Boundary terms in a cluster bound for the ionic Hubbard model on a chain with triangles and five sites per cell at n = 17/10

Spin-½ electrons move on an infinite one-dimensional lattice with sites A, B, C, D and E in each cell. Each cell's bonds, with the far end's cell offset in brackets, are of four types:
  α: A–B, A–D(1)
  β: A–C, A–E
  γ: B–C, B–E, C–D(1), E–D(1)
  δ: B–D
Coordination numbers are 4 for A, B and D, and 3 for C and E.

  H = −Σ_bonds t T_ij + Σ_sites [U d_i + ε n_i],

with T_ij = Σ_σ (c†_iσ c_jσ + h.c.), n_i = n_i↑ + n_i↓ and d_i = n_i↑ n_i↓. Here t = 1 and U = 12; ε = −2 on A; ε = 2 on B, C, D and E. There are n = 17/10 electrons per site, or 17/2 per cell, and e is the ground-state energy per site.

Take the cluster A0 B0 C0 D0 E0 D1, with sites numbered 1 to 6 in that order. Sites are named by position, so B1 is site B of cell 1. Which equalities between the means of equivalent operators raise its lower bound on e most, starting from equal weights?

Bounds are rounded outwards (lower ones down, upper ones up). Gaps and percentages come from the printed numbers.

Averaging a ground state over the lattice's symmetries keeps its energy and gives equivalent terms equal means. The equivalent sites are B ~ D and C ~ E. So if a cluster operator h has the same total coefficient, for each type of term, as one cell of H − μ Σ n_i, then 5e − 8.5μ = ⟨h⟩, which is at least the lowest level λ of h over all sectors of particle number and Sᶻ. Each bound has its own best μ, and a cluster's means refer to a mixture of the lowest states of h with the right density. The cluster has the bonds α 12 16, β 13 15, γ 23 25 36 56, δ 24. Equal weights give
  h = −(T_12 + T_13 + T_15 + T_16 + T_23 + T_24 + T_25 + T_36 + T_56) + 12(d_1 + d_3 + d_5) + 8(d_2 + d_4 + d_6) − 2 n_1 + (4/3)(n_2 + n_4 + n_6) + 2(n_3 + n_5) − μ[(n_1 + n_3 + n_5) + (2/3)(n_2 + n_4 + n_6)],
and e ≥ 9.5223 at μ ≈ 15.77. The largest sector has 400 states. Some of the means that should agree are (uncertified)
  d_2 0.451, d_4 0.740, d_6 0.521;
  n_2 1.438, n_4 1.739, n_6 1.517;
  T_12 0.075, T_16 0.054.

Upper bounds come from trial states. Uncorrelated sites, filled at random so as to minimize just the on-site terms, have energy 10.2. A Hartree–Fock state (local spins up to 0.24, a net spin of 0.15 per site) gives e ≤ 9.7032. Matrix-product states of bond dimension 16, 40 and 100 give e ≤ 9.6158, 9.6128 and 9.6124. A gap is the distance from a lower bound to 9.6124, relative to the energy 10.2 − 9.6124 = 0.5876 gained over the uncorrelated sites.

If operators F and G are equivalent in the lattice, a multiple of F − G may be added to h, and the best one forces ⟨F⟩ = ⟨G⟩. Below, operators are averaged over the permutations generated by (3 5). We write X_ij = Σ_σ (c†_iσ c_jσ + h.c.) n_i,−σ. For the five types of operator whose means disagree most, among simple ones on up to three orbitals, imposing just the most violated relation gives
  n_4 − n_2, with mean 0.301: e ≥ 9.5378;
  d_4 − d_2, with mean 0.289: e ≥ 9.5369;
  n_2 d_4 − n_4 d_2, with mean 0.277: e ≥ 9.5360;
  n_1 n_3 n_6 − n_1 n_2 n_3, with mean 0.216: e ≥ 9.5232;
  n_1 n_6 − n_1 n_2, with mean 0.157: e ≥ 9.5237.
Each step below makes such trials and keeps the best, reoptimizing all coefficients. An arrow is a translation, and ~ another symmetry.
step | F | G | their sites | ⟨F⟩, ⟨G⟩ before | both after | lower bound | its rise as a share of the starting gap
1 | n_4 | n_2 | D0 ~ B0 | 1.739, 1.438 | 1.549 | 9.5378 | 17%
2 | X_63 | X_23 | D1 C0 ~ B0 C0 | 0.645, 0.544 | 0.596 | 9.5433 | 6.1%
3 | n_6 T_23 | n_2 T_36 | D1 B0 C0 ~ B0 C0 D1 | 1.190, 1.053 | 1.122 | 9.5462 | 3.2%
4 | X_42 | X_24 | D0 B0 ~ B0 D0 | 0.719, 0.681 | 0.709 | 9.5483 | 2.3%
5 | n_1 n_3 n_6 | n_1 n_2 n_3 | A0 C0 D1 ~ A0 B0 C0 | 5.151, 5.130 | 5.136 | 9.5483 | 0%
6 | n_3 T_16 | n_3 T_12 | C0 A0 D1 ~ C0 A0 B0 | 0.079, 0.072 | 0.074 | 9.5484 | 0.1%

At step 2 the largest mismatch, 0.183 between n_2 n_3 n_5 and n_3 n_5 n_6, would have gained 0.0008, against 0.0055 for the one kept. Steps 2, 3, 4, 5 and 6 bring in operators that h did not contain. Rounded to three decimals, the final certificate, at μ = 15.626, adds to h
  0.501(n_4 − n_2) + 0.811(X_63 − X_23) + 0.044(n_6 T_23 − n_2 T_36) + 0.577(X_42 − X_24) + 0.05(n_1 n_3 n_6 − n_1 n_2 n_3) + 0.039(n_3 T_16 − n_3 T_12).
With 0, 1, 2, … electrons the lowest levels are about 0.00, −18.51, −33.78, −46.85, −57.09, −66.09, −74.50, −79.85, −82.51, −84.29, −85.079, −85.079, −84.26. The proved minimum gives e ≥ [−85.0791 + 15.626 × 8.5]/5 ≥ 9.5483. A separate certificate, not shown, has less rounded coefficients, and its own minimum over all particle numbers gives 9.5484.

Optimizing the weights of H's terms imposes 6 relations and gives 9.5484. Whole families, with S_i the spin at i, P_ij = c†_i↑ c†_i↓ c_j↓ c_j↑ + h.c., Y_ij = Σ_σ (c†_iσ c_jσ + h.c.)(n_i,−σ − n_j,−σ)², S_ij = ½ c†_i σ c_j + h.c. (σ being the Pauli matrices) and R_kij = c†_k↑ c†_k↓ (c_i↓ c_j↑ + c_j↓ c_i↑) + h.c., add next to nothing to that. The trials were of n_i n_j, n_i d_j, n_k T_ij, S_k·S_ij, R_kij, d_k T_ij, n_k n_i n_j, n_k S_i·S_j, d_k S_i·S_j, S_i·S_j, P_ij, X_ij, Y_ij and d_i d_j, alone and in combination.

The gap 0.0640 of the best bound splits among the terms of H by the difference of their uncertified means:
term | coefficient per site | mean in the bound | in the best trial state | part of the gap
d_i on A | 2.4 | 0.99810 | 0.99784 | −0.001
n_i on A | −0.4 | 1.99809 | 1.99783 | 0.0001
d_i on B and D | 4.8 | 0.56181 | 0.58127 | 0.093
n_i on B and D | 0.8 | 1.55634 | 1.57713 | 0.017
d_i on C and E | 4.8 | 0.69652 | 0.67583 | −0.099
n_i on C and E | 0.8 | 1.69461 | 1.67396 | −0.017
T_ij on α bonds | −0.4 | 0.04459 | 0.02082 | 0.010
T_ij on β bonds | −0.4 | −0.03094 | −0.00502 | −0.010
T_ij on γ bonds | −0.8 | 0.65974 | 0.62120 | 0.031
T_ij on δ bonds | −0.2 | 0.77630 | 0.57515 | 0.040

Result: 9.5484 ≤ e ≤ 9.6124, a gap of 11%. The lower bound comes from the separate certificate for step 6. The best mean-field energy found, 9.7032, is too high by 0.0908 to 0.1548.